A lower bound worked in full for H₂BO, (3e, 3o)

The model geometry is planar C2v, with these bond lengths in Å: B–O 1.28; each B–H 1.22. Angle: H1–B–H2 120°. H is the Coulomb Hamiltonian of 3 electrons in the 3 natural orbitals of a ²B₂ CASSCF/def2-SVP solution, with 6 inner orbitals (5 a₁, 1 b₂) kept full.

Orbitals (C2v labels; main atomic weights):
1 (b₁): π(B–O); O 2p 85%, B 2p 14%
2 (b₂): O 2p
3 (b₁): π*(B–O); B 2p 60%, O 2p 11%, non-valence 29%

With E_pq = Σ_σ a†_pσ a_qσ, and leaving out the constant energy of the nuclei and inner orbitals, H = Σ h_pq E_pq + ½ Σ (pq|rs)(E_pq E_rs − δ_qr E_ps). The integrals below, rounded to whole millihartrees (mEh), define this finite model, whose lower bounds say nothing about the continuum. Those not related to them by permutation symmetry are zero.
h₁₁ = −1887, h₂₂ = −1867, h₃₃ = −961, h₁₃ = −384
(11|11) = 685, (22|22) = 732, (33|33) = 547, (11|22) = 638, (11|33) = 582, (22|33) = 547
(12|12) = 32, (13|13) = 161, (23|23) = 15
(11|13) = 192, (12|23) = 17, (13|22) = 193, (13|33) = 132

Enclose its lowest doublet energy E by a trial state and a certificate short enough to check.

Energy bounds are rounded outwards (lower ones down, upper ones up), and floors on eigenvalues and the certificate's constant are rounded down. Gaps come from the printed energies.

The determinant Φ with occupations |210⟩ has E₀ = 2h₁₁ + h₂₂ + (11|11) + 2(11|22) − (12|12) = −3712. These orthogonal functions have its spin:
E₃₁²Φ/2, with coupling to Φ (13|13) = 161, lies −2h₁₁ + 2h₃₃ − (11|11) + (33|33) − 2(11|22) + 2(22|33) + (12|12) − (23|23) = 1549 above it
E₂₁E₃₂Φ, with squared norm 2 and coupling to Φ −h₁₃ − (11|13) + 2(12|23) − (13|22) = 33
On Φ and these, H − E₀ has the lower triangle [0; 161, 1549; 33, 42, 1416]. The coefficients 1, −0.1, −0.02 give E ≤ −3712 − 17.2956/1.0108 ≤ −3729.11. Full CI, which is numerically exact, gives E ≤ −3729.367, so the correlation energy E₀ − E is 17.367 mEh.

On 3 electrons, H is a sum over pairs of K = (h + h′)/2 + v, where h and h′ act on the pair's two electrons and v is their repulsion. A doublet has on average 1.5 singlet and 1.5 triplet pairs. Each costs at least K's lowest eigenvalue for its spin (the D condition). The normalized pair 11 has 2×(−1887)/2 + 685 = −1202.0, and 12 has (−1887 − 1867)/2 + 638 ± 32. Here are K's blocks, as rounded lower triangles, each with a floor on its eigenvalues that was proved by exact elimination.
Singlet 11, 13, 22, 33: [−1202.0; 0, −681.0; 32.0, 24.0, −1135.0; 161.0, −84.9, 15.0, −414.0] ≥ −1241.5
Singlet 12, 23: [−1207.0; 18.0, −852.0] ≥ −1208.0
Triplet 12, 23: [−1271.0; 16.0, −882.0] ≥ −1271.7
Triplet 13: −1003.0
So E ≥ −1.5×1241.5 − 1.5×1271.7 = −3769.8, a gap of 233% of the correlation energy.

Holes give the Q condition. The full shell has the Fock elements F₁₁ = −1887 + 685 + 2×638 − 32 + 2×582 − 161 = 1045, F₂₂ = −1867 + 732 + 2×638 − 32 + 2×547 − 15 = 1188, F₃₃ = −961 + 547 + 2×582 − 161 + 2×547 − 15 = 1668 and F₁₃ = 309, and the energy tr(h + F) = −814. Its 3 holes have −F for h and the same repulsion, and form 1.5 singlet and 1.5 triplet pairs.
Singlet 11, 13, 22, 33: [−360.0; 53.0, −613.5; 32.0, 24.0, −456.0; 161.0, −31.8, 15.0, −1121.0] ≥ −1157.1
Singlet 12, 23: [−446.5; 55.5, −866.0] ≥ −873.3
Triplet 12, 23: [−510.5; −21.5, −896.0] ≥ −897.2
Triplet 13: −935.5
So E ≥ −814 − 1.5×1157.1 − 1.5×935.5 = −3952.9, a gap of 1287%.

Subtracting squares first does better. Let γ_pq = ⟨E_pq⟩ and Γ_pq,rs = Σ_στ ⟨a†_pσ a†_qτ a_sτ a_rσ⟩ = Γ_qp,sr = Γ_rs,pq in a real state, so that ⟨H⟩ = Σ h_pq γ_pq + ½ Σ (pr|qs) Γ_pq,rs. ‖B‖² is ⟨B†B⟩ summed over any spin components, P†_pq = a†_p↑a†_q↓ + a†_q↑a†_p↓ (one term if p = q), and σ_pq = a†_p σ a_q with Pauli's matrices.
s₁ = ‖σ₁₃ − 0.1σ₃₁ − 0.04σ₂₂‖² = 0.03γ₁₁ + 0.0048γ₂₂ + 3γ₃₃ − 2.02Γ₁₃,₁₃ − 1.01Γ₁₃,₃₁ − 0.0048Γ₂₂,₂₂ + 0.6Γ₁₁,₃₃ + 0.144Γ₁₂,₂₃ + 0.072Γ₁₂,₃₂
s₂ = ‖P†₁₂‖² = 2 − γ₁₁ − γ₂₂ + Γ₁₂,₁₂ + Γ₁₂,₂₁
s₃ = ‖P†₂₂ + 0.25P†₁₁ + 0.03P†₃₃‖² = 1.0634 − 0.0625γ₁₁ − γ₂₂ − 0.0009γ₃₃ + 0.03125Γ₁₁,₁₁ + 0.5Γ₂₂,₂₂ + 0.00045Γ₃₃,₃₃ + 0.25Γ₁₁,₂₂ + 0.0075Γ₁₁,₃₃ + 0.03Γ₂₂,₃₃
s₄ = ‖P†₁₃ + 0.24P†₁₁‖² = 2.0576 − 1.0576γ₁₁ − γ₃₃ − 0.48γ₁₃ + 0.0288Γ₁₁,₁₁ + Γ₁₃,₁₃ + Γ₁₃,₃₁ + 0.48Γ₁₁,₁₃

In ⟨H⟩ − 245.9s₁ − 14.8s₂ − 112.2s₃ − 67s₄, these coefficients change:
constant: −2×14.8 − 1.0634×112.2 − 2.0576×67 ≥ −286.78
γ₁₁: −1887 − 0.03×245.9 + 14.8 + 0.0625×112.2 + 1.0576×67 ≈ −1801.71
γ₂₂: −1867 − 0.0048×245.9 + 14.8 + 112.2 ≈ −1741.18
γ₃₃: −961 − 3×245.9 + 0.0009×112.2 + 67 ≈ −1631.6
γ₁₃: −768 + 0.48×67 = −735.84
Γ₁₁,₁₁: 342.5 − 0.03125×112.2 − 0.0288×67 ≈ 337.06
Γ₁₂,₁₂: 638 − 14.8 = 623.2
Γ₁₂,₂₁: 32 − 14.8 = 17.2
Γ₁₃,₁₃: 582 + 2.02×245.9 − 67 ≈ 1011.72
Γ₁₃,₃₁: 161 + 1.01×245.9 − 67 ≈ 342.36
Γ₂₂,₂₂: 366 + 0.0048×245.9 − 0.5×112.2 ≈ 311.08
Γ₃₃,₃₃: 273.5 − 0.00045×112.2 ≈ 273.45
Γ₁₁,₁₃: 384 − 0.48×67 = 351.84
Γ₁₁,₂₂: 32 − 0.25×112.2 = 3.95
Γ₁₁,₃₃: 161 − 0.6×245.9 − 0.0075×112.2 ≈ 12.62
Γ₁₂,₂₃: 34 − 0.144×245.9 ≈ −1.41
Γ₁₂,₃₂: 386 − 0.072×245.9 ≈ 368.3
Γ₂₂,₃₃: 15 − 0.03×112.2 ≈ 11.63
Sharing each, unrounded, among its equal moments gives new integrals, and a new K.
Singlet 11, 13, 22, 33: [−1127.58; −11.37, −362.58; 3.95, 24.04, −1119.02; 12.62, −73.48, 11.63, −1084.70] ≥ −1131.14
Singlet 12, 23: [−1131.04; −0.52, −1124.39] ≥ −1131.09
Triplet 12, 23: [−1165.44; −0.89, −1154.39] ≥ −1165.52
Triplet 13: at least −1047.30
So E ≥ −286.78 − 1.5×1131.14 − 1.5×1165.52 = −3731.77, a gap of 14%, and with the short trial state −3731.77 ≤ E ≤ −3729.11.

What each square buys, with the weights optimized afresh each time:
square | E ≥ with those up to it | E ≥ with all but it
s₁ | −3748.7 | −3745.5
s₂ | −3743.7 | −3744.8
s₃ | −3736.4 | −3743.7
s₄ | −3731.8 | −3736.4

A semidefinite program over all squares of aa, a†a† and a†a (DQG) certifies −3729.722 (a gap of 2.0%, in 0.02 s). Adding T1 and T2′, the sums of two squares of cubic operators whose three-electron terms cancel, gives −3729.368 (exact but for rounding).